Closed-form bounds for a C₂₂H₁₆ hydrocarbon with four hexagons in the Hubbard model

The molecule is C₂₂H₁₆, with the SMILES C=Cc1ccccc1-c1c2ccccc2cc2ccccc12. Its 22 carbons, numbered in that order, have one π orbital each, and the 25 bonds are 1–2–…–22, 3–8, 9–22, 10–15 and 17–22. The Hamiltonian is H = −t Σ hᵢⱼ + U Σ nᵢ↑nᵢ↓, where hᵢⱼ = Σσ (c†ᵢσ cⱼσ + h.c.) hops along a bond. Here t = 1 and U = 2, so energies are in units of t.

We bracket E₀, the lowest energy of this finite lattice model with 22 π electrons, from the bond graph and its spectrum. Working figures are rounded, while bounds come from interval arithmetic.

Bounds are rounded outwards (lower ones down, upper ones up), and working figures to the nearest. Gaps and percentages come from the printed bounds, and a percentage after “at least” is rounded down.

The graph is bipartite, with the 11 atoms 1, 3, 5, 7, 9, 11, 13, 15, 17, 19 and 21 on one sublattice and 11 on the other, so by Lieb's theorem the ground state has spin 0. Its adjacency matrix A has no zero eigenvalues, and the eigenvalues are ±x, where y = x² solves y¹¹ − 25y¹⁰ + 265y⁹ − … − 64 = 0. So x = 2.5173, 2.1658, 2, 1.5370, 1.4142 (twice), 1 (three times), 0.7033 and 0.3393. Dropping the repulsion gives E₀ ≥ −2Σx ≥ −30.183.

Langer and Mattis's bound splits H − 11 by spin, into two copies of Tσ + 0.5Σsᵢ(nᵢσ − ½), where Tσ is one spin's hopping and sᵢ = 2nᵢ,−σ − 1 = ±1 is conserved. With s the diagonal matrix of those signs, each is at least −½tr√(A² + 0.25 − 0.5(As + sA)). Changing sign on one sublattice reverses only the last term, so by concavity it can be dropped:
E₀ ≥ 11 − tr√(A² + 0.25) ≈ 11 − 2(2.5665 + 2.2228 + 2.0616 + 1.6163 + 2×1.5000 + 3×1.1180 + 0.8629 + 0.6043) = −21.5768, and the certified bound is E₀ ≥ −21.577.

Counting closed walks avoids the eigenvalues. From tr A² = 50, Jensen's inequality gives E₀ ≥ 11 − 22√(25/11 + 0.25) ≥ −23.943. The graph has 25 bonds, 35 two-bond paths, 51 three-bond paths, seven three-armed stars and four 6-cycles, so tr A⁴ = 2×25 + 4×35 = 190 and tr A⁶ = 2×25 + 12×35 + 6×51 + 12×7 + 12×4 = 908. The Gauss rule with these moments of y = x² has nodes at the roots of 140y² − 873y + 775, 1.07205 and 5.16366, with weights 15.54414 and 6.45586. It can only overestimate √(y + 0.25), whose fourth derivative is negative, so E₀ ≥ −21.894, which recovers 87% of the 2.366 that Jensen lost.

From above, the free determinant has double occupancy 1/4 on each atom, so E₀ ≤ 11 − 2Σx ≤ −19.182. A self-consistent unrestricted determinant reaches −19.187, with |n↑ − n↓| = 0.29 (1), 0.23 (16), 0.20 (2), 0.17 (9), 0.14 (14, 18), 0.13 (11, 21), 0.12 (4, 7), 0.11 (3, 5, 6, 12, 13, 19, 20), 0.10 (8), 0.09 (10, 22) and 0.08 (15, 17) on the atoms in brackets.

The free determinant Φ can also be mixed with Σ(nᵢ↑ − ½)(nᵢ↓ − ½)Φ. Φ's bond orders pᵢⱼ = (sign A)ᵢⱼ are 0.901 (1–2), 0.423 (2–3), 0.616 (3–4), 0.551 (3–8), 0.675 (4–5), 0.645 (5–6), 0.678 (6–7), 0.610 (7–8), 0.423 (8–9), 0.548 (9–10), 0.554 (10–11), 0.494 (10–15), 0.728 (11–12), 0.591 (12–13), 0.734 (13–14), 0.537 (14–15) and 0.598 (15–16) up to symmetry. Before rounding, they have Σp⁴ = 4.0900 over all pairs and Σp³ = 6.0226 over bonds. By Wick's theorem the new state has norm² v = (22 + 2×4.0900)/16 = 1.8863, and lies (30.1822 + 2×6.0226)/(4v) = 5.5966 above Φ. This two-state mixture has about −19.1822 + 2.7983 − √(2.7983² + 4v), and gives E₀ ≤ −20.305.

With the two-state mixture, −21.577 ≤ E₀ ≤ −20.305, a gap of 6.3% of that state's binding energy from separate atoms. A matrix-product state of bond dimension 200 reaches −20.653, so at least 27% of that gap is on the upper side. The ground state is also a trial state at any other U′, with energy E₀ + (U′ − 2)D, where D = Σ⟨nᵢ↑nᵢ↓⟩. Langer and Mattis's bound is −27.600 at U′ = 0.5 and −16.299 at U′ = 4, so (−16.299 + 20.653)/2 ≤ D ≤ (−20.653 + 27.600)/1.5. The mean double occupancy D/22 therefore lies between 0.098 and 0.211.